Confining the equilibrium size of ¹A₁ in two electrons on charges 1/3, 1/2, 1/3, 1/3 and 1/3 (centred tetrahedron)

Two electrons move in the continuum around fixed point charges: X(2), X(3), X(4) and X(5) form a regular tetrahedron, at a distance R from X(1) at its centre. In atomic units Ĥ = h₁ + h₂ + 1/r₁₂ + C/R, with h = −∇²/2 − (1/3)/r_X(1) − (1/2)/r_X(2) − (1/3)/r_X(3) − (1/3)/r_X(4) − (1/3)/r_X(5). Here C/R is the centres' exact repulsion, so C is 3·(1/9)/1 + (1/6)/1 + 3·(1/9)/1.633 + 3·(1/6)/1.633 ≈ 1.010. The point group is C3v, with X(1) at (0, 0, 0.09)R, X(2) at (0, 0, −0.91)R and X(3) at (0.94, 0, 0.42)R and the others placed by symmetry. E(R) is the lowest level in ¹A₁ (totally symmetric). Where is its minimum, with the shape held fixed?

Bounds are rounded outwards (lower ones down, upper ones up), C is rounded down in the bound for small R, and each chord's constant term comes from its rounded slope. Gaps and percentages come from the printed numbers, and the gaps are rounded up.

At each size, h is replaced by certified lower bounds on its levels, and 1/r₁₂ by the smaller (Q r₁₂ Q)⁻¹ on a set Q of orbital pairs. That is Bazley's lower bound on E, and it also gives a ρ below the next level. A normalized ψ of K correlated Gaussians gives the upper bound λ, with residual r = (Ĥ − λ)ψ. For a shift c that makes Ĥ + c positive, (Ĥ − E)(Ĥ − ρ)/(Ĥ + c) ≥ 0. This weighted form of Temple's inequality puts E within the gap μ(ρ + c)/(ρ − λ) of λ, for a certified μ ≥ ⟨r|(Ĥ + c)⁻¹|r⟩, rounded up far enough to cover the rounding of λ. An uncertified scan with a small basis locates the well and guides the choice of sizes. At R = 1.65, where ρ = −0.257 and c = 1.558:

K | λ | weighted gap
8 | −0.4418 | 0.00471·1.301/0.1848 ≤ 0.0332
16 | −0.44341 | 0.00102·1.301/0.18641 ≤ 0.00712
32 | −0.44375 | 0.000170·1.301/0.18675 ≤ 0.00119
64 | −0.443805 | 2.35×10⁻⁵·1.301/0.186805 ≤ 0.000164
128 | −0.4438127 | 3.55×10⁻⁶·1.301/0.1868127 ≤ 0.0000248

The well's lowest upper bound is U = −0.4438127, at R = 1.65. Other sizes, each with its own c, can do with fewer Gaussians where they lie well above that:

R | Bazley | ρ | K | λ | weighted gap | best lower bound L | seconds
0.7 | −0.1793 | 0.171 | 8 | −0.1593 | 0.00665·2.528/0.3303 ≤ 0.0509 | −0.1793 | 9.5
1.27 | −0.4393 | −0.196 | 32 | −0.42528 | 0.000157·1.559/0.22928 ≤ 0.00107 | −0.42635 | 15
1.56 | −0.4535 | −0.248 | 128 | −0.4430492 | 2.84×10⁻⁶·1.355/0.1950492 ≤ 0.0000198 | −0.4430690 | 62
1.628 | −0.4535 | −0.256 | 128 | −0.4437663 | 3.08×10⁻⁶·1.314/0.1877663 ≤ 0.0000216 | −0.4437879 | 57
1.65 | −0.4533 | −0.257 | 128 | −0.4438127 | 3.55×10⁻⁶·1.301/0.1868127 ≤ 0.0000248 | −0.4438375 | 60
1.675 | −0.4530 | −0.260 | 128 | −0.4437677 | 3.31×10⁻⁶·1.287/0.1837677 ≤ 0.0000232 | −0.4437909 | 51
1.75 | −0.4517 | −0.266 | 128 | −0.4430767 | 3.11×10⁻⁶·1.267/0.1770767 ≤ 0.0000223 | −0.4430990 | 63
2.15 | −0.4365 | −0.286 | 32 | −0.43037 | 0.000190·1.095/0.14437 ≤ 0.00145 | −0.43182 | 12
4.5 | −0.3279 | −0.274 | 8 | −0.3233 | 0.00561·0.642/0.0493 ≤ 0.0731 | −0.3279 | 7.5
9.5 | −0.2417 | −0.221 | 8 | −0.2384 | 0.00314·0.733/0.0174 ≤ 0.1323 | −0.2417 | 8.1
20 | −0.2240 | −0.225 | 8 | −0.202 | no bound | −0.2240 | 24

Scaling lengths by R turns R²Ĥ into a kinetic energy plus R times a fixed potential, so R²E is concave and lies above its chords. Between sizes a and b, R²(E − U) is therefore at least its own chord less |U|(R − a)(b − R). Give each size with L > U the reach w = R√((L − U)/|U|), rounded down. By Cauchy–Schwarz, E stays above U between two sizes whose reaches add up to more than the step between them:

R | L − U | w | w + next w, against the step
0.7 | 0.2645127 | 0.54 | 0.791 > 0.57
1.27 | 0.0174627 | 0.251 | 0.3148 > 0.29
1.56 | 0.0007437 | 0.0638 | 0.0759 > 0.068
1.628 | 0.0000248 | 0.0121 | —
1.65 | −0.0000248 | no reach | —
1.675 | 0.0000218 | 0.0117 | 0.0818 > 0.075
1.75 | 0.0007137 | 0.0701 | 0.4231 > 0.4
2.15 | 0.0119927 | 0.353 | 2.643 > 2.35
4.5 | 0.1159127 | 2.29 | 8.7 > 5
9.5 | 0.2021127 | 6.41 | 20.41 > 10.5
20 | 0.2198127 | 14 | —

For small R, uniting the centres and dropping the electrons' repulsion (1s², charge 11/6) gives E ≥ −121/36 + 1.0103/R, which is at least 0.00 up to R = 0.3. Its reach there is 0.3, and 0.84 > 0.4 joins it to R = 0.7. For large R, the lowest level of h is above −0.1725 at R = 20 and never falls on stretching (Lieb and Simon), so from there on E ≥ −0.3450 > U. Over all R, then, E is lowest between R = 1.628 and 1.675 (±1.4%). The chords there, rounded down to R²E ≥ 1.2020958 − 1.4608748R and 1.2180270 − 1.4705301R, keep E above −0.443841 and −0.443845, so that minimum is in [−0.443845, −0.4438127]. The minimum is between 0.2632571 and 0.263290 below separated centres with one 1s electron on a charge 1/2 and one 1s electron on a charge 1/3 (−1/8 − 1/18 = −13/72), a depth known to ±0.0062%. Other ways of breaking up, or of changing shape, may lie lower. Bazley's bounds alone first exceed U at R = 1.27 and 2.15, going outwards.